A four-state model of the dipole moment μ_z of hydrogen selenide, bounded by hand

Hydrogen selenide, H₂Se, lies in the yz plane, with z pointing from Se along the bisector of its two equal bonds. It has Se–H = 1.48 Å and ∠HSeH = 91°. Take the Coulomb Hamiltonian Ĥ of 8 electrons (28 more are frozen) in 6 orbitals: 8a₁² 4b₂² 9a₁² 4b₁² of Hartree–Fock (RHF) in cc-pVDZ, and the 2 virtual combinations closest to the STO-3G space. A is the dipole moment μ_z, Σqz over all charges q, about the centre of nuclear charge (in D).

Keep only the RHF determinant Φ and the normalized parts 4b₂ 9a₁ → 5b₂ 10a₁ of ĤΦ, 4b₂ → 5b₂ of AΦ and 4b₂² → 5b₂² of ĤΦ. In that order, rounding defines a finite model. With rows separated by semicolons, the energy above Φ's, in 0.01 Eh, is
H = [0, 10, 0, 9; 10, 116, 0, −5; 0, 0, 60, 3; 9, −5, 3, 107],
and A = 0.932 + 0.1B, with
B = [0, 0, 38, 0; 0, −26, 20, 0; 38, 20, 9, 38; 0, 0, 38, 17].
Enclose ⟨B⟩ in the lowest eigenvector ψ of H, whose eigenvalue is E₀. Bounds are rounded outwards.

The bounds on s² and 2sΔ, and the second proof's energy U, are rounded up before they are used. Widths and the percentage come from the printed numbers.

Without its first row and column, H has Gershgorin discs that start at 116 − 5 = 111, 60 − 3 = 57 and 107 − 5 − 3 = 99. By interlacing, its second eigenvalue is at least β = 57. The discs of B give −87 ≤ B ≤ 105. A trial vector with mean energy U and variance σ² is within an angle of ψ whose sine s obeys s² ≤ σ²/(σ² + (β − U)²). If B has mean b and variance Δ² in it, splitting ψ along and across it gives b − 2sΔ − s²(b + 87) ≤ ⟨B⟩ ≤ b + 2sΔ + s²(105 − b).

Φ itself has U = b = 0, σ² = 10² + 9² = 181 and Δ² = 38² = 1444. So s² ≤ 181/(181 + 57²) ≈ 0.0528, 2sΔ ≤ 17.5, and ⟨B⟩ lies in [−23, 24].

First-order perturbation theory gives (1, −10/116, 0/60, −9/107), and 20 times that rounds to v = (20, −2, 0, −2). Then v·v = 408, Hv = (−38, −22, −6, −24) and Bv = (0, 52, 644, −34), so U = −668/408 ≈ −1.63725, σ² = 2540/408 − U² ≈ 3.5449, b = −36/408 ≈ −0.088 and Δ² = 418596/408 − b² ≈ 1026. So s² ≤ 3.5449/(3.5449 + 58.637²) ≈ 0.00103, 2sΔ ≤ 2.06, and ⟨B⟩ lies in [−2.3, 2.1].

Correcting each entry but the first by its residual over H_ii − U gives (20, −2 + 25.3/117.6, 6/61.6, −2 + 27.3/108.6), and 5 times that rounds to v = (100, −9, 0, −9). Then v·v = 10162, Hv = (−171, 1, −27, −18) and Bv = (0, 234, 3278, −153), so U = −16947/10162 ≈ −1.667684, σ² = 30295/10162 − U² ≈ 0.20004, b = −729/10162 ≈ −0.072 and Δ² = 10823449/10162 − b² ≈ 1065. So s² ≤ 0.20004/(0.20004 + 58.668²) ≈ 5.82×10⁻⁵, 2sΔ ≤ 0.498, and ⟨B⟩ lies in [−0.6, 0.5].

A second proof needs no gap. If H + λB − L is positive, its mean in ψ gives λ⟨B⟩ ≥ L − E₀ ≥ L − U, with U = −1.6676 from the last v. Each L is just under the lowest eigenvalue of H + λB, found numerically, at the best of 12 round λ of each sign. For λ = 0.01 and L = −1.6698 that matrix is [1.6698, 10, 0.38, 9; 10, 117.4098, 0.2, −5; 0.38, 0.2, 61.7598, 3.38; 9, −5, 3.38, 108.8398]. Eliminating from the last row up, exactly but shown rounded, leaves [0.92559, 10.41345, 0.10051; 10.41345, 117.1801, 0.35527; 0.10051, 0.35527, 61.65483], then [0.92542, 10.41287; 10.41287, 117.17806], and finally 0.92542 − 10.41287²/117.17806 ≈ 0.0001. All pivots are positive, so ⟨B⟩ ≥ (−1.6698 + 1.6676)/0.01 = −0.22.

For λ = −0.01 and L = −1.6738 that matrix is [1.6738, 10, −0.38, 9; 10, 117.9338, −0.2, −5; −0.38, −0.2, 61.5838, 2.62; 9, −5, 2.62, 108.5038]. Eliminating from the last row up, exactly but shown rounded, leaves [0.92728, 10.41473, −0.59732; 10.41473, 117.70339, −0.07927; −0.59732, −0.07927, 61.52054], then [0.92148, 10.41396; 10.41396, 117.70329], and finally 0.92148 − 10.41396²/117.70329 ≈ 9×10⁻⁵. All pivots are positive, so ⟨B⟩ ≤ (−1.6738 + 1.6676)/(−0.01) = 0.62.

The second proof's interval is 1.3 times narrower than the first proof's best. Together they put ⟨B⟩ in [−0.22, 0.5], and this model's ⟨A⟩ in [0.91, 0.982] D. Diagonalization (uncertified) gives E₀ = −1.6700, a second eigenvalue of 59.8 against β = 57, and ⟨B⟩ = 0.200, of whose size the width is 360%. With all ¹A₁ states of these orbitals, ⟨A⟩ would be 0.82; the bounds cover neither the truncation nor the rounding.